The first electron miniband of a GaAs/AlGaAs superlattice with four layers in 12.5 nm

At zero in-plane momentum, an electron's envelope u(z) has H = −(d/dz) p (d/dz) + V, with p = (38.1/m) meV nm² for a relative mass m. These model layers repeat without end:

layer | material | d (nm) | V (meV) | m
1 | Al0.2Ga0.8As | 1.5 | 165 | 0.084
2 | GaAs | 4 | 0 | 0.067
3 | Al0.2Ga0.8As | 3.5 | 165 | 0.084
4 | GaAs | 3.5 | 0 | 0.067

Enclose miniband 1 for all Bloch vectors, in meV.

All bounds are rounded outwards (lower ones down, upper ones up). Widths, gaps and percentages come from the printed bounds.

A free (Neumann) cut lets u jump, so it can only lower the levels. A hard (Dirichlet) one forces u = 0, and can only raise them. Neither leaves any dependence on the Bloch vector. Cutting all four interfaces leaves boxes with levels V + p(jπ/d)², from j = 0 if free and j = 1 if hard. Here p ≈ 453.57, 568.7, 453.57, 568.7 and pπ²/d² ≈ 1990, 350.8, 365.4, 458.2. Rounded outwards, the free levels start 0, 0 and the hard ones 351, 459.

Cutting through the middles of layers 1 and 3 leaves two wells.

between layers | lowest free levels ≥ | lowest hard levels ≤
1 and 3 | 51.1, 238.4 | 133.4, 535.1
3 and 1 | 57.1 | 156.8

Sorted, these put miniband 1 in [51.1, 133.4] and miniband 2 above 57.1, which doesn't separate them.

Each level is certified by a count. A layer's solution with end values u and w gives ⟨H − E⟩ = a(u² + w²) − 2buw, where q = √(|E − V|/p), a = pq cot qd and b = pq/sin qd (hyperbolic if E < V). Adding these forms gives an exact Schur complement, a cyclic matrix in which neighbouring interfaces couple by −b (the last by +b if u is antiperiodic). So the levels below E number Σ ⌊qd/π⌋, over layers with E > V, plus that matrix's negative pivots (Wittrick–Williams).

By Floquet theory the bottom of miniband 1 is the first periodic level. At E = 53.8, with p and q unrounded in the later columns:

layer | E − V | q | qd | a | b
1 | −111.2 | 0.4951 | 0.743 | 356.04 | 276.27
2 | 53.8 | 0.3076 | 1.230 | 61.96 | 185.56
3 | −111.2 | 0.4951 | 1.733 | 239.07 | 81.95
4 | 53.8 | 0.3076 | 1.077 | 94.25 | 198.69

From the interface before layer 1, the diagonal is 450.29, 418.00, 301.03, 333.32 and the corner entry −198.69. These rounded entries have pivots 450, 248, 162, 1.7, of the same signs as the exact ones, so the count is 0 + 0 = 0 and the bottom is above 53.8.

The top of miniband 1 is the first antiperiodic level. At E = 70.6:

layer | E − V | q | qd | a | b
1 | −94.4 | 0.4562 | 0.684 | 348.17 | 280.01
2 | 70.6 | 0.3524 | 1.409 | 32.62 | 203.01
3 | −94.4 | 0.4562 | 1.597 | 224.63 | 87.41
4 | 70.6 | 0.3524 | 1.233 | 70.33 | 212.35

From the interface before layer 1, the diagonal is 418.50, 380.79, 257.25, 294.96 and the corner entry 212.35. These rounded entries have pivots 419, 193, 44.2, −3.3, of the same signs as the exact ones, so the count is 0 + 1 = 1 and the top is below 70.6.

Bisecting on the same count gives the levels for each choice of cut:

cut at | bottom ≥ | top ≤ | excess over the last row's width | time
every interface | 0 | 351 | 2011% | –
every barrier | 51.1 | 133.4 | 395% | 0.3 s
middle of layer 1 only | 53.4 | 100.5 | 183% | 0.1 s on average
middle of layer 2 only | 51.6 | 90.4 | 133% | –
middle of layer 3 only | 53.85 | 70.65 | 1.0% | –
middle of layer 4 only | 51.3 | 82.1 | 85% | –
no cut | 53.89 | 70.52 | – | 53 ms

The free cut in layer 1 loses about 0.49 at the bottom. Adding γu² just after it and subtracting γu² just before it changes nothing in the uncut crystal, but makes the bound 53.77 at γ = 7.2, 53.89 at γ = 14 and 53.36 at γ = 29 meV nm. These γ are chosen from the uncut crystal's edge state, as about half, once and twice its p(du/dz)/u ≈ 14.3 there.

With no cut, the bottom is also at most 53.90 and the top at least 70.51, so the width lies in [16.61, 16.63]. Miniband 2 starts in [102.32, 102.33], so the gap above lies in [31.80, 31.82].